The equation of state of the ionic Hubbard model on a chain with 7-rings and four sites per cell

Spin-½ electrons move on an infinite one-dimensional lattice with sites A, B, C and D in each cell. Each cell's bonds, with the far end's cell offset in brackets, are of four types:
  α: A–C, A–C(1)
  β: B–D
  γ: C–D
  δ: B–B(1)
Coordination numbers are 2 for A and D, and 3 for B and C.

  H = −Σ_bonds t T_ij + Σ_sites [U d_i + ε n_i],

with T_ij = Σ_σ (c†_iσ c_jσ + h.c.), n_i = n_i↑ + n_i↓ and d_i = n_i↑ n_i↓. Here t = 1 and U = 6; ε = 1 on A; ε = −1 on B, C and D. Let e(n) be the ground-state energy per site at n electrons per site. What do bounds on it prove about the chemical potential, the charge gap at n = 3/4 and phase separation?

Bounds are rounded outwards (lower ones down, upper ones up), and the lines' intercepts down. Percentages come from the printed numbers.

Lower bounds come from Anderson's argument. In a symmetry-averaged state equivalent terms have equal means, so one cell of H − μ Σ n_i has the same mean as any cluster operator h with the same total coefficient for each type of term. That mean is at least the lowest level of h over all particle numbers, or the sum of these if several clusters share h. The coefficients are optimized on the sites A0 B0 C0 D0 (I) and B0 B1 D1 B2 (II), and then on A0 B0 C0 A1 B1 C1 D1 B2, there with T_ij and S_i·S_j allowed on further pairs (S_i the spin at i), in 19 s a point. Sites are named by position, so B1 is site B of cell 1. Upper bounds are from matrix-product states of bond dimension up to 56. The gap between the two is given relative to the energy that the upper bound gains over uncorrelated sites, filled at random so as to minimize just the on-site terms.

At n = 3/4, with sites numbered from 1 as listed, the coefficients on four sites, at μ = 0.21, round to
  h on I = −2 T_13 − 0.49 T_24 − T_34 + 6 d_1 − 0.07 d_2 + 6 d_3 + 4.79 d_4 + 0.79 n_1 + 0.13 n_2 − 1.21 n_3 − 1.02 n_4.
  h on II = −0.51 T_23 − (T_12 + T_24)/2 + 1.72(d_1 + d_4)/2 + 4.35 d_2 + 1.21 d_3 − 0.34(n_1 + n_4)/2 − n_2 − 0.19 n_3.
With 0, 1, 2, … electrons the lowest levels are about 0.00, −2.87, −4.394, −4.395, −4.396, −3.64, 0.01, 6.01, 14.10 on I; 0.00, −1.55, −2.23, −2.302, −2.302, −1.70, −0.92, 0.60, 4.22 on II. The proved minima give e ≥ [−4.3961 − 2.3025 + 0.21 × 3]/4 ≥ −1.518. A separate certificate, not shown, has less rounded coefficients, and its own minima over all particle numbers give −1.517.

The table's other lower bounds, including all those on 8 sites, come from separate certificates that are not shown. Unless stated otherwise, what follows uses the better lower bound in each row. Each certificate holds at every density, as a line of slope μ below e(n).
n | lower bound, 4 sites | lower bound, 8 sites | upper bound | uncorrelated sites | gap | the better bound's line
1/4 | −0.813 | −0.787 | −0.728 | −0.250 | 12% | −0.229 − 2.234n
1/2 | −1.388 | −1.248 | −1.164 | −0.500 | 13% | −0.654 − 1.189n
3/4 | −1.517 | −1.357 | −1.293 | −0.750 | 12% | −1.669 + 0.415n
1 | −1.326 | −1.054 | −0.983 | −0.500 | 15% | −3.508 + 2.454n
5/4 | −0.310 | −0.068 | 0.032 | 0.750 | 14% | −5.821 + 4.602n
3/2 | 1.126 | 1.269 | 1.338 | 2.000 | 10% | −7.905 + 6.116n
7/4 | 2.912 | 2.998 | 3.031 | 3.250 | 15% | −10.246 + 7.568n
Exactly, e(0) = 0 and e(2) = 5.

Since e is convex, its slopes on either side of n lie between those of any chords to a lower and a higher density. The best chords give:
  n = 1/4: μ ≥ (−0.787 − 0)/0.25 ≥ −3.15 and μ ≤ (−1.164 + 0.787)/0.25 ≤ −1.50
  n = 1/2: μ ≥ (−1.248 + 0.728)/0.25 ≥ −2.08 and μ ≤ (−1.293 + 1.248)/0.25 ≤ −0.18
  n = 3/4: μ ≥ (−1.357 + 1.164)/0.25 ≥ −0.78 and μ ≤ (−0.983 + 1.357)/0.25 ≤ 1.50
  n = 1: μ ≥ (−1.054 + 1.293)/0.25 ≥ 0.95 and μ ≤ (0.032 + 1.054)/0.25 ≤ 4.35
  n = 5/4: μ ≥ (−0.068 + 0.983)/0.25 ≥ 3.66 and μ ≤ (1.338 + 0.068)/0.25 ≤ 5.63
  n = 3/2: μ ≥ (1.269 − 0.032)/0.25 ≥ 4.94 and μ ≤ (3.031 − 1.269)/0.25 ≤ 7.05
  n = 7/4: μ ≥ (2.998 − 1.338)/0.25 ≥ 6.64 and μ ≤ (5 − 2.998)/0.25 ≤ 8.01
The charge gap at n = 3/4, the jump of the slope, is at most 1.50 + 0.78 = 2.28. Chords cannot show that it is positive.

If two densities coexist, e is linear between them. That rules out these pairs, and any that enclose them:
  0 and 1/2: mixed with weights 1/2 and 1/2, they have energy at least −0.624, but e(1/4) ≤ −0.728;
  1/4 and 3/4: mixed with weights 1/2 and 1/2, they have energy at least −1.072, but e(1/2) ≤ −1.164;
  1/2 and 1: mixed with weights 1/2 and 1/2, they have energy at least −1.151, but e(3/4) ≤ −1.293;
  3/4 and 5/4: mixed with weights 1/2 and 1/2, they have energy at least −0.713, but e(1) ≤ −0.983;
  1 and 3/2: mixed with weights 1/2 and 1/2, they have energy at least 0.107, but e(5/4) ≤ 0.032;
  5/4 and 7/4: mixed with weights 1/2 and 1/2, they have energy at least 1.465, but e(3/2) ≤ 1.338;
  3/2 and 2: mixed with weights 1/2 and 1/2, they have energy at least 3.134, but e(7/4) ≤ 3.031.

At a given μ the density minimizes e − μn. A line a + sn and a trial value Φ of e − μn then require a + (s − μ)n ≤ Φ.
  At μ = −0.5 the state with n = 3/4 reaches −0.918, so n ≥ (−0.918 + 0.229)/(−2.234 + 0.5) ≥ 0.39 and n ≤ (−0.918 + 1.669)/(0.415 + 0.5) ≤ 0.83.
  At μ = 1.5 the state with n = 1 reaches −2.483, so n ≥ (−2.483 + 1.669)/(0.415 − 1.5) ≥ 0.75 and n ≤ (−2.483 + 3.508)/(2.454 − 1.5) ≤ 1.08.
  At μ = 3.5 the state with n = 1 reaches −4.483, so n ≥ (−4.483 + 3.508)/(2.454 − 3.5) ≥ 0.93 and n ≤ (−4.483 + 5.821)/(4.602 − 3.5) ≤ 1.22.
  At μ = 5.5 the state with n = 3/2 reaches −6.912, so n ≥ (−6.912 + 5.821)/(4.602 − 5.5) ≥ 1.21 and n ≤ (−6.912 + 7.905)/(6.116 − 5.5) ≤ 1.62.